Stability against breakup of charges (+2, −1, −1, −2, +2) of masses (3, 2, 2, 2, 1) in a plane

Five point charges move in a continuous plane, with H = Σ pᵢ²/2mᵢ + Σᵢ<ⱼ qᵢqⱼ/rᵢⱼ and ħ = 1. Particles 1 to 5 have charges +2, −1, −1, −2, +2 and masses 3, 2, 2, 2, 1. E is the bottom of the spectrum, at zero total momentum, with identical particles symmetric in space. Labels such as 12 name groups of particles. Is there a bound state, and by how much?

All bounds are rounded outwards (lower ones down, upper ones up), with T rounded up. Percentages come from the printed numbers and, except the first trial function's, are rounded down.

By the HVZ theorem the continuum starts at the lowest breakup into two fragments. A trial energy proves binding only against lower bounds on those. A fragment with no attraction counts as 0, and a pair with attraction −g/r and ν = 1/mᵢ + 1/mⱼ has −2g²/ν. Triples are bounded below by a verified local energy (Barta) or by their pairs, and quadruples by a splitting into triples. Upper bounds come from Gaussians or from their own breakups. Rounded outwards:
12, 13: g = 2, ν = 5/6, energy −9.6
14: g = 4, ν = 5/6, energy −38.4
25, 35: g = 2, ν = 1.5, energy [−5.334, −5.333]
45: g = 4, ν = 1.5, energy [−21.334, −21.333]
123: [−14.400, −14.347], at least 49% below its pair 12
124, 134: [−38.501, −38.400], not shown to be below its pair 14
125, 135: [−9.614, −9.600], not shown to be below its pair 12
145: [−38.604, −38.451], at least 0.13% below its pair 14
235: [−8.293, −8.256], at least 54% below its pair 25
245, 345: [−21.425, −21.337], at least 0.014% below its pair 45
1234: [−38.563, −38.400]
1235: [−17.383, −15.002]
1245, 1345: [−48.222, −44.434]
2345: [−21.517, −21.337]

The breakups, up to symmetry, are:
fragments | their charges | energy
235 + 14 | 0, 0 | [−46.693, −46.656]
1245 + 3 | +1, −1 | [−48.222, −44.434]
124 + 35 | −1, +1 | [−43.835, −43.733]
145 + 23 | +2, −2 | [−38.604, −38.451]
1234 + 5 | −2, +2 | [−38.563, −38.400]
123 + 45 | 0, 0 | [−35.734, −35.680]
245 + 13 | −1, +1 | [−31.025, −30.937]
2345 + 1 | −2, +2 | [−21.517, −21.337]
1235 + 4 | +2, −2 | [−17.383, −15.002]
125 + 34 | +3, −3 | [−9.614, −9.600]
234 + 15 | −4, +4 | 0
The threshold is in [−48.222, −46.656]. If the lowest breakup has oppositely charged fragments, their 1/r tail binds them. So it's enough to get below the breakups whose fragments aren't oppositely charged, which lie at or above −46.693 (235 + 14).

A first trial function is exp(−Σ aᵢⱼrᵢⱼ²), with a₁₂ = a₁₃ = 0.061, a₁₄ = 36, a₂₅ = a₃₅ = 1.9, a₄₅ = 0.075 and the rest zero. Its kinetic energy is Σaν ≈ (2 × 0.061 × 5/6 + 36 × 5/6 + 2 × 1.9 × 1.5 + 0.075 × 1.5) ≈ 35.9. Each ⟨1/r⟩ is √(2π/Ω), where Ω is the pair's resistance in a network of conductances aᵢⱼ: Ω₁₂ = Ω₁₃ = 5.373, Ω₁₄ = 0.02774, Ω₁₅ = 5.180, Ω₂₃ = 1.020, Ω₂₄ = Ω₃₄ = 5.380, Ω₂₅ = Ω₃₅ = 0.5150, Ω₄₅ = 5.186. The potential energy is −4 × 1.081 − 4 × 15.05 + 4 × 1.101 + 2.482 + 4 × 1.081 − 4 × 3.493 − 4 × 1.101 ≈ −71.7. The total, about −35.8, is 26% short of −48.222.

Sums of such Gaussians, symmetrized and with every aᵢⱼ locally optimized as a random search adds terms, under a growing cap on their widths, give in ball arithmetic the upper bounds U. Margins are relative, and rounded down.
Gaussians | U | margin below −48.222 | below −46.656 (no proof) | seconds
1 | −36.9 | −23.5% | −21.0% | 0.1
4 | −45.5 | −5.65% | −2.48% | 0.5
12 | −46.8 | −2.95% | 0.308% | 1.3
35 | −47.762 | −0.954% | 2.37% | 3.2
100 | −47.973 | −0.517% | 2.82% | 9.4
300 | −48.012 | −0.436% | 2.90% | 47

U first passes −46.693 with 12 Gaussians, so the system is bound. But U doesn't get below −48.222, so no least binding energy is proved. A separate splitting of H into triples gives E ≥ −58.13, so the binding energy is at most 11.5.

In the last trial state (⟨1/r⟩ is rounded so as to raise the energy, and ⟨r⟩ is uncertified):
pairs | qᵢqⱼ | ⟨1/r⟩ | ⟨r⟩ | ⟨r⟩ of the pair alone
12, 13 | −2 | 4.6543 | 0.423 | 0.208
14 | −4 | 17.705 | 0.119 | 0.104
15 | +4 | 4.0412 | 0.406 | –
23 | +1 | 3.1760 | 0.496 | –
24, 34 | +2 | 3.8857 | 0.434 | –
25, 35 | −2 | 5.0305 | 0.386 | 0.375
45 | −4 | 5.3373 | 0.390 | 0.188
Its potential energy is thus V ≤ −96.024, and its kinetic energy is found to be T ≤ 43.299/m₁ + 4.7475/m₂ + 4.7475/m₃ + 42.766/m₄ + 7.4500/m₅. For other masses the same state, best dilated, gives E ≤ −V²/(4T). That proves binding if it's below each breakup whose fragments don't have opposite charges, since a 1/r tail binds any that do. For a fragment of three or more, lighter particles keep the lower bound, and ones f times as heavy at worst multiply it by f. For example:
change | T | E ≤ | those breakups ≥ | verdict
m₁ × 0.8 | 51.622 | −44.65 | −43.21 (14 + 235) | bound
m₁ × 1.25 | 45.127 | −51.08 | −50.04 (14 + 235) | bound
m₂ × 0.8 | 48.607 | −47.42 | −46.70 (14 + 235) | bound
m₂ × 1.25 | 47.539 | −48.48 | −48.77 (14 + 235) | undecided
m₄ × 0.8 | 53.360 | −43.20 | −41.69 (14 + 235) | bound
m₄ × 1.25 | 43.737 | −52.70 | −51.93 (14 + 235) | bound
m₅ × 0.8 | 49.876 | −46.21 | −46.70 (14 + 235) | undecided
m₅ × 1.25 | 46.524 | −49.54 | −48.77 (14 + 235) | bound
m₂ and m₃ × 0.8 | 49.201 | −46.85 | −46.70 (14 + 235) | bound
m₂ and m₃ × 1.25 | 47.064 | −48.97 | −48.77 (14 + 235) | bound